Ground-state bootstrap of a double well coupled to two harmonic modes

On the whole of ℝ³, with ħ = 1, H = 0.5p_x² + 0.5p_y² + 0.125p_z² + V and
  V = 0.25(x² − 1)² + 2(y − x)² + 0.5(z − x²/4)².
Bound the ground energy E₀ on both sides.

Bounds, including derived ones, are rounded outwards (lower ones down, upper ones up). Widths, growth factors and percentages come from the printed numbers, and keep two significant digits.

Expanded, V = 0.28125x⁴ − 0.25x²z + 1.5x² − 4xy + 2y² + 0.5z² + 0.25. The ground state is invariant under (x, y) → (−x, −y). The partial derivatives of V are
  V_x = 1.125x³ − 0.5xz + 3x − 4y
  V_y = −4x + 4y
  V_z = −0.25x² + z
Stationarity, ⟨[H, O]⟩ = 0, gives
  O = xp_x: ⟨p_x²⟩ = 1.125⟨x⁴⟩ − 0.5⟨x²z⟩ + 3⟨x²⟩ − 4⟨xy⟩
  O = yp_y: ⟨p_y²⟩ = −4⟨xy⟩ + 4⟨y²⟩
  O = zp_z: ⟨p_z²⟩ = −⟨x²z⟩ + 4⟨z²⟩
  O = p_z: −0.25⟨x²⟩ + ⟨z⟩ = 0
  O = xp_y − yp_x: −1.125⟨x³y⟩ + 0.5⟨xyz⟩ − 4⟨x²⟩ + ⟨xy⟩ + 4⟨y²⟩ = 0
So E₀ = ⟨ε⟩, with ε = 0.84375x⁴ − 0.625x²z + 3x² − 8xy + 4y² + z² + 0.25.

Every state has ⟨O†O⟩ ≥ 0, and the ground state also has ⟨O†[H, O]⟩ ≥ 0, as O cannot lower its energy. For O = ∂_x + W, with a polynomial W, these are ⟨P⟩ ≥ 0 and ⟨N⟩ ≥ 0, where
  P = xV_x + W² − W_x, N = ½V_xx − 2WV_x + 0.5W_x² + 0.5W_y² + 0.125W_z², and likewise in the other variables, with their own ⟨p²⟩ from above as the first term of P.

From below:
  O = ∂_x + 1.6x − 1.3y: P₁ = 1.125x⁴ − 0.5x²z + 5.56x² − 8.16xy + 1.69y² − 1.6
  O = ∂_y − 1.3x + 1.5y: P₂ = 1.69x² − 7.9xy + 6.25y² − 1.5
  O = ∂_z + 2z − 0.5x²: P₃ = 0.25x⁴ − 3x²z + 8z² − 2
  ε − 0.5P₁ − 0.5P₂ − 0.125P₃ = 0.25x⁴ − 0.625x² + 0.03xy + 0.03y² + 2.05
This equals 1.64 + Σ vᵀGv, where the positive pivots of G's Gaussian elimination show that it is a sum of squares:
  v = (x², 1), G = [0.25, −0.317; −0.317, 0.41], pivots ≈ 0.25, 0.0080
  v = (y, x), G = [0.03, 0.015; 0.015, 0.009], pivots ≈ 0.030, 0.0015
Hence E₀ ≥ 1.64.

Give weight 1 to x and weight 2 to y, z and each momentum. Both conditions, for all O up to a total weight, and stationarity, for products of two such O, form a semidefinite program in the moments. Its least and greatest ⟨H⟩ bound E₀, and its duals are checked exactly. The width between the bounds is relative to the zero-point energy, E₀ − min V ≈ 1.99.

constraints | free moments | lower | upper | width | seconds
⟨V⟩ with position moments only | 7 | 0 | none | — | 0.02
weight 2, without ⟨O†[H, O]⟩ ≥ 0 | 6 | 1.72 | none | — | 0.02
weight 2 (8 operators) | 6 | 1.72 | 2.13 | 0.21 | 0.04
weight 3 (14 operators) | 15 | 1.973 | 2.053 | 0.040 | 0.07
weight 4 (35 operators) | 33 | 1.985709 | 1.985768 | 3.0×10⁻⁵ | 0.3
weight 5 (56 operators) | 71 | 1.98572566 | 1.9857275 | 9.2×10⁻⁷ | 1
weight 6 (112 operators) | 117 | 1.98572622 | 1.98572623 | 5.0×10⁻⁹ | 15

Trial states give E₀ ≤ 2.412 (Hartree product) and E₀ ≤ 1.98572623 (24 oscillator states a variable). The bootstrap's upper bound passes the first at weight 2.

With constraints left out at weight 4, each bound's distance from the opposite end of the best interval, [1.98572622, 1.98572623], grows by the factor in brackets:

restriction | lower | upper
momenta appear in no product | 1.964 (×1300) | 2.12 (×3200)
no product of two momenta | 1.98499 (×43) | 1.9895 (×90)
⟨O†[H, O]⟩ ≥ 0 only to weight 3, stationarity kept | 1.975 (×620) | 2.047 (×1500)
no O of weight 4 acts on y | 1.9842 (×89) | 1.997 (×270)
no O of weight 4 acts on z | 1.98545 (×16) | 1.9890 (×78)

The same constraints bound other means. The further columns are uncertified.

mean of | certified at weight 4 | a loose optimum at weight 2, without ⟨O†[H, O]⟩ ≥ 0 | Hartree product state
z | [0.14755, 0.14762] | 0.28 | 0.12
x² | [0.59023, 0.59047] | 1.12 | 0.50
y² | [0.64389, 0.64414] | 1.14 | 0.51
z² | [0.27628, 0.27630] | 0.33 | 0.27
xy | [0.44266, 0.44291] | 0.95 | 0.26
y²z² | [0.18753, 0.18762] | not fixed | 0.14
x²z² | [0.17409, 0.17417] | not fixed | 0.13
x⁴ | [0.86133, 0.86169] | 1.25 | 0.57
p_x² | [0.91122, 0.91134] | 0.78 | 1.07

The covariance of x and y is in [0.44266, 0.44291], so they are correlated. The variance of x is at least 0.59, so the dipole sum rule makes its polarizability at least 4 × 0.59² ≥ 1.392. A Gaussian with variances 0.23, 0.25 and 0.25, centred at (−0.49, −0.49, 0.12), gives E₀ ≤ 2.416, above the best upper bound by 22% of the zero-point energy.